The transverse-field Ising model on a polyhedron of 8 triangles, 2 quadrilaterals and 2 pentagons, at Γ = 4

With Pauli matrices on 11 sites, H = C − Γ Σ Xᵢ and C = Σ J ZᵢZⱼ over 21 bonds:
J = −1 on the path 1–2–…–11, 1–4, 1–7, 2–9, 3–5, 3–9, 3–11, 5–10, 5–11, 6–10, 8–10, 9–11
Bound the lowest energy E₀.

Bounds are rounded outwards (lower ones down, upper ones up), and the values g(b) are rounded down before they are summed. Errors come from the printed bounds.

C is least, −21, in 2 configurations, such as all up. So −21 − 11×4 = −65 ≤ E₀ ≤ −44, the energy with every X = 1. Give each site half of its bonds' energy, of size at most ½Σ|J|. Xᵢ anticommutes with that, so E₀ ≥ −6×√(4² + 1.5²) − √(4² + 2²) − 4×√(4² + 2.5²) ≥ −48.973.

No off-diagonal element is positive, so E₀ ≥ min Hψ/ψ over configurations, for any ψ > 0 (Barta). Take ψ = r^(C/2) with r = 0.874. If flipping site i raises C by 2bᵢ, then Hψ/ψ = Σ g(bᵢ) with g(b) = −b/2 − 4×0.874ᵇ, which is at least −4.54 at b = 5, −4.335 at 4, −4.171 at 3, −4.056 at 2, −3.996 at 1, −4 at 0, −4.077 at −1, −4.237 at −2, −4.492 at −3, −4.856 at −4, −5.344 at −5. The worst configuration at each value of C:
C | configurations | down spins of the worst | Hψ/ψ
−21 | 2 | {} | 4g(5) + g(4) + 6g(3) ≥ −47.521
−15 | 12 | {1} | 4g(5) + g(4) + 2g(3) + 3g(1) + g(−3) ≥ −47.317
−13 | 12 | {1,7} | 4g(5) + g(4) + 4g(1) + 2g(−1) ≥ −46.633
−11 | 20 | {3} | g(5) + 6g(3) + g(2) + 2g(1) + g(−5) ≥ −46.958
−9 | 52 | {1,6} | 2g(5) + g(4) + 3g(3) + 2g(1) + g(−1) + 2g(−3) ≥ −46.981
−7 | 100 | {1…7,9,10} | 6g(3) + 3g(1) + g(−3) + g(−4) ≥ −46.362
−5 | 184 | {1,3} | g(5) + 4g(3) + g(2) + g(1) + 2g(−1) + g(−3) + g(−5) ≥ −47.266
−3 | 248 | {2,4,7} | g(5) + g(4) + 2g(3) + 3g(1) + 4g(−3) ≥ −47.173
−1 | 312 | {5,9} | 2g(3) + 6g(1) + g(0) + 2g(−5) ≥ −47.006
1 | 388 | {1,3,6} | 3g(3) + g(2) + g(1) + 3g(−1) + 2g(−3) + g(−5) ≥ −47.124
3 | 340 | {2,4,5,7} | 2g(3) + g(2) + g(1) + 3g(−1) + 4g(−3) ≥ −46.593
5 | 212 | {1,5,9} | 5g(1) + g(0) + 2g(−1) + g(−3) + 2g(−5) ≥ −47.314
7 | 116 | {1,3,6,8} | g(2) + 3g(1) + 2g(−1) + 4g(−3) + g(−5) ≥ −47.51
9 | 44 | {2,3,4,7,10} | g(0) + 7g(−1) + 2g(−3) + g(−5) ≥ −46.867
11 | 6 | {1,3,5,7,9,10} | 6g(−1) + 4g(−3) + g(−4) ≥ −47.286
So Barta's bound is E₀ ≥ −47.521.

The eigenvector certifies −45.64599 ≤ E₀ ≤ −45.64598. It has mean X ≈ 0.95, and weight ≈ 0.021 on the 2 minima of C. Optimized Barta and Rayleigh bounds, with sizes counted after symmetry, and errors from that upper end relative to the 1.64598 that it gains below −44:
  log ψ ∝ C (1 parameter): −47.512 (113%) and −45.596 (3.0%)
  a weight per bond (7 parameters): −47.414 (107%) and −45.601 (2.7%)
  + ZᵢZⱼ at distance 2 (17 parameters, 0.1 s): −46.065 (25%) and −45.6440 (0.12%)
  + all ZᵢZⱼ (20 parameters): −45.887 (15%) and −45.64499 (0.060%)
  + any function of each bᵢ (30 parameters, 0.1 s): −45.713 (4.1%) and −45.64587 (<0.01%)
Minimizing ⟨H⟩ subject only to ⟨O†O⟩ ≥ 0 needs no enumeration. It gives −45.735 (5.4%; 65 moments) with O spanned by 1 and single Paulis, −45.735 (5.4%; 156 moments) with bond ZZ too and −45.6490 (0.18%; 1098 moments, 2 s) with all bond strings.

The two simple lower bounds at other fields, each retuned:
Γ | anticommutation ≥ | r | Barta ≥ | E₀ ≤
0.25 | −21.19 | 0.483 | −21.21 | −21.09
1 | −23.83 | 0.653 | −23.33 | −22.53
3 | −39.36 | 0.835 | −37.81 | −35.53
10 | −112.11 | 0.9493 | −111.29 | −110.56